A Landau-level droplet of seven spin-polarized fermions at L = 50 with V₁ repulsion: bounds from smaller clusters

Seven spin-polarized fermions in the plane are restricted to one Landau level, with orbitals of angular momentum 0, 1, 2, … and total angular momentum L = 50, which leaves 1,579 states. A pair of relative angular momentum m (odd) has the energy V_m = 1 at m = 1 and 0 beyond. Bound the least interaction energy E.

Bounds are rounded outwards (lower ones down, upper ones up). Gaps come from the printed numbers.

The energy is Σ V_m n_m, where n_m ≥ 0 is the mean number of pairs with that m, so conditions on the n_m bound it from below. The m of the 21 pairs sum to 7/2 times the part of L that isn't in the centre of mass, so Σ m n_m ≤ 7·50/2 = 175, a mean m ≤ 25/3. That allows n₃ = 21, so it gives only E ≥ 0.

The guiding-centre structure factor at wave number √x is a mean square. Averaged over directions, that says S(x) = 3.5 exp(x/2) + Σ n_m L_m(x) ≥ 0, with Laguerre's L_m. With the first term rounded up, that optimum has S(1) ≈ 5.78 + 21·(−0.667) ≈ −8.2. Imposing it at 19 points up to x = 5 moves the optimum to n₃ ≈ 7.32, n₇ ≈ 7.53, n₉ ≈ 1.65 and n₁₉ ≈ 4.50, and gains nothing.

Clusters give another bound. Let e_k(M) be the least energy of k particles with angular momentum M. Any k of the seven have the same energy per pair as the whole, and a mean internal M ≤ 50(k − 1)/6, so the lower convex hull of e_k over all M ≤ 50 bounds that energy. Only M near the mean are listed, but the hull also takes in the others, bounded by diagonalization or by the hull for k − 1.
k = 3, mean M ≤ 50/3: the bound on e₃(9) is already 0, so there is no gain.
k = 4, mean M ≤ 25: the bound on e₄(18) is already 0, so there is no gain.
k = 5, mean M ≤ 100/3: the bound on e₅(30) is already 0, so there is no gain.
k = 6, mean M ≤ 125/3: for M = 37 to 46, e₆ ≥ 0.8329, 0.8329, 0.4146, 0.4146, 0.4129, 0.4129, 0.4129, 0.4129, 0, 0. The hull rests on M = 39 and 45, so E ≥ (21/15)·[(5/9)·0.4146 + (4/9)·0] ≥ 0.32.

From above, the best single configuration, in the orbitals 0, 5, 7, 8, 9, 10, 11, has n₁, n₃, …, n₁₅ ≈ 2.60, 3.96, 3.63, 2.11, 1.43, 1.35, 1.59, 1.76 and, from all its unrounded n_m, E ≤ 2.60. Diagonalization gives 1.21, 6.09, 2.61, 1.87, 2.11, 2.04, 1.63, 1.14 and E ≤ 1.21, with one unit of L in the centre of mass.
bound | largest matrix | E ≥ | gap/1.21 | time
pairs | 1 | 0.00 | 100% | –
pairs and S(x) | 1 | 0.00 | 100% | 40 ms
k = 3 | 37 | 0.00 | 100% | 10 ms
k = 4 | 169 | 0.00 | 100% | 30 ms
k = 5 | 540 | 0.00 | 100% | 0.2 s
k = 6 | 1360 | 0.32 | 74% | 2 s

For L = 47 to 52, the best of these methods, rerun at each L, put E in [0.56, 1.40], [0.48, 1.40], [0.40, 1.21], [0.32, 1.21], [0.24, 0.77], [0.16, 0.77].